TM gap above band 3 of a hexagonal photonic crystal of round rods, with plane group p6

Light in the plane of an infinite crystal obeys −∇²E = (2πν)² εE, for the field perpendicular to the plane, where ν is 1 over the vacuum wavelength. The cell is spanned by two unit vectors 120° apart. With centres in fractional coordinates, ε = 12 in discs of radius 0.08 centred at (2/15, 0.8), (0.2, 1/3), (1/3, 2/15), (2/3, 13/15), (0.8, 2/3) and (13/15, 0.2); and ε = 1 elsewhere. Bound max ν₃(k) and min ν₄(k) over the Brillouin zone.

Bounds, including that on |k|, are rounded outwards (lower ones down, upper ones up). So are the percentages that bound gap/midgap, which come from the printed bounds on ν.

Wave vectors are listed in the reciprocal basis, so exp(2πi G·r) is periodic for integers G = (h, j), and |G|² = (4/3)[h² + hj + j²]. The discs fill f = 6×π×0.08²/(√3/2) ≈ 0.1393 of the cell. So ε has mean 2.532 and Fourier coefficients 11 × f F S, where F = 2J₁(x)/x at x = 2π|G| × radius, and S is the mean of exp(−2πi G·r) over the centres. These are the first few, with each entry calculated from unrounded values:

G | G² | x | F | S | coefficient
(1, 0) | 4/3 | 0.58 | 0.958 | 0.159 | 0.234
(1, 1) | 4 | 1.01 | 0.879 | −0.348 | −0.468
(2, 0) | 16/3 | 1.16 | 0.841 | −0.471 | −0.607
(1, 2) | 28/3 | 1.54 | 0.733 | −0.081 | −0.091
(2, 1) | 28/3 | 1.54 | 0.733 | 0.373 | 0.418
(3, 0) | 12 | 1.74 | 0.666 | −0.206 | −0.210
(2, 2) | 16 | 2.01 | 0.573 | 0.832 | 0.731

Write [g] for a function's matrix in the kept plane waves. Ritz's method, with [ε], gives upper bounds. By Cauchy–Schwarz, multiplication by a positive g is at least the operator that is [1/g]⁻¹ on those waves and 0 on the rest. Apply that to g = c − ε, with a constant c > 12. The omitted waves then decouple and see ε = c. So replacing [ε] by c − [1/g]⁻¹ gives lower bounds, so long as each omitted wave has |k + G|² ≥ cν².

Symmetry and time reversal leave 1/6 of the zone, a triangle with corners Γ = (0, 0), K′ = (2/3, −1/3) and K = (1/3, 1/3). There |k| ≤ 0.667, so c = (least omitted |G| − 0.667)²/0.7², rounded down, serves up to ν = 0.7. Where a coarse search puts the edges:

waves | next G² | c | ν₃ at Γ | ν₄ at M = (1/2, 0) | time
13 | 16/3 | 5.5 | ≤ 0.589, no lower bound | ≤ 0.665, no lower bound | 4 ms
43 | 52/3 | 24.9 | [0.515, 0.561] | [0.568, 0.618] | 10 ms
121 | 48 | 80 | [0.5473, 0.5519] | [0.6008, 0.6053] | 34 ms
349 | 388/3 | 233 | [0.55046, 0.55139] | [0.60380, 0.60476] | 0.3 s

With 349 waves, the symmetry points and corners have:

k | vacuum ν² | ν₃ | ν₄
Γ | 0, 4/3 (×6) | [0.550, 0.552] | [0.643, 0.645]
M = (1/2, 0) | 1/3 (×2), 1 (×2) | [0.521, 0.523] | [0.603, 0.605]
K′ | 4/9 (×3), 16/9 (×3) | [0.411, 0.413] | [0.657, 0.659]

The quadratic form is convex in k. So on a triangle, the top Ritz value in the centre's three lowest states is greatest at a corner, and bounds ν₃ from above. Five triangles give ν₃ ≤ 0.5850:

corners | its ν there
Γ, (1/3, −1/6), (1/6, 1/6) | 0.5828, 0.5448, 0.5448
(1/6, 1/6), (1/3, −1/6), (1/3, 1/12) | 0.5282, 0.5601, 0.5207
(1/6, 1/6), (1/3, 1/12), K | 0.5151, 0.5218, 0.4213
(1/3, −1/6), (1/2, 0), K | 0.5850, 0.5284, 0.4788
(1/3, −1/6), K′, (1/2, 0) | 0.5180, 0.4238, 0.5501

For ν₄, take the lower-bound form, replace it by its tangent in k at the centre, and add a large penalty, of rank three, on its own three lowest states there. The least eigenvalue is then at most ν₄², and concave in k, so it's least at a corner. Five triangles give ν₄ ≥ 0.5785, as the worst cell keeps the better bound that the same test gave on a larger cell, from which it was cut:

corners | its ν there | bound kept from a larger cell
Γ, (1/3, −1/6), (1/6, 1/6) | 0.6279, 0.5979, 0.5980 | –
(1/6, 1/6), (1/3, −1/6), K | 0.6231, 0.5467, 0.6315 | 0.5785 on Γ, (1/3, −1/6), K
(1/3, −1/6), (1/2, 0), (1/3, 1/12) | 0.6091, 0.5972, 0.5961 | –
(1/3, −1/6), K′, (1/2, 0) | 0.6173, 0.6491, 0.5791 | –
(1/3, 1/12), (1/2, 0), K | 0.6107, 0.5850, 0.6468 | –

Now bisect the worst cell repeatedly, each half keeping its parent's bound if that is better.

triangles | max ν₃ ≤ | min ν₄ ≥ | gap/midgap ≥ | time
1 + 1 | 0.6343 | 0.5534 | not proved | 0.1 s
5 + 5 | 0.5850 | 0.5785 | not proved | 0.7 s
20 + 20 | 0.5518 | 0.5968 | 7.8% | 2.6 s
80 + 80 | 0.5514 | 0.6037 | 9.0% | 10 s

So 0.5514 < ν < 0.6037 has no TM mode. Conversely ν₃ ≥ 0.55046 at Γ and ν₄ ≤ 0.60476 at M = (1/2, 0), which encloses both edges and limits the ratio to 9.5%. Before rounding, the cutoff's uncertainty in those two levels makes up nearly all of the enclosures' combined width. Those two Ritz states hold 87% and 80% of their electric energy where ε = 12.

TE modes fill this gap: band 2 runs from below 0.518 at M = (1/2, 0) to above 0.699 at Γ.

With 151 waves and other sizes:

radius | max ν₃ | min ν₄
0.065 | [0.620, 0.628] | [0.671, 0.679]
0.075 | [0.568, 0.575] | [0.621, 0.628]
0.085 | [0.525, 0.532] | [0.579, 0.585]
0.095 | [0.490, 0.496] | [0.543, 0.549]

Raising ε anywhere lowers every frequency, so 0.575 < ν < 0.579 stays free of TM modes even if each radius errs independently by up to 0.005.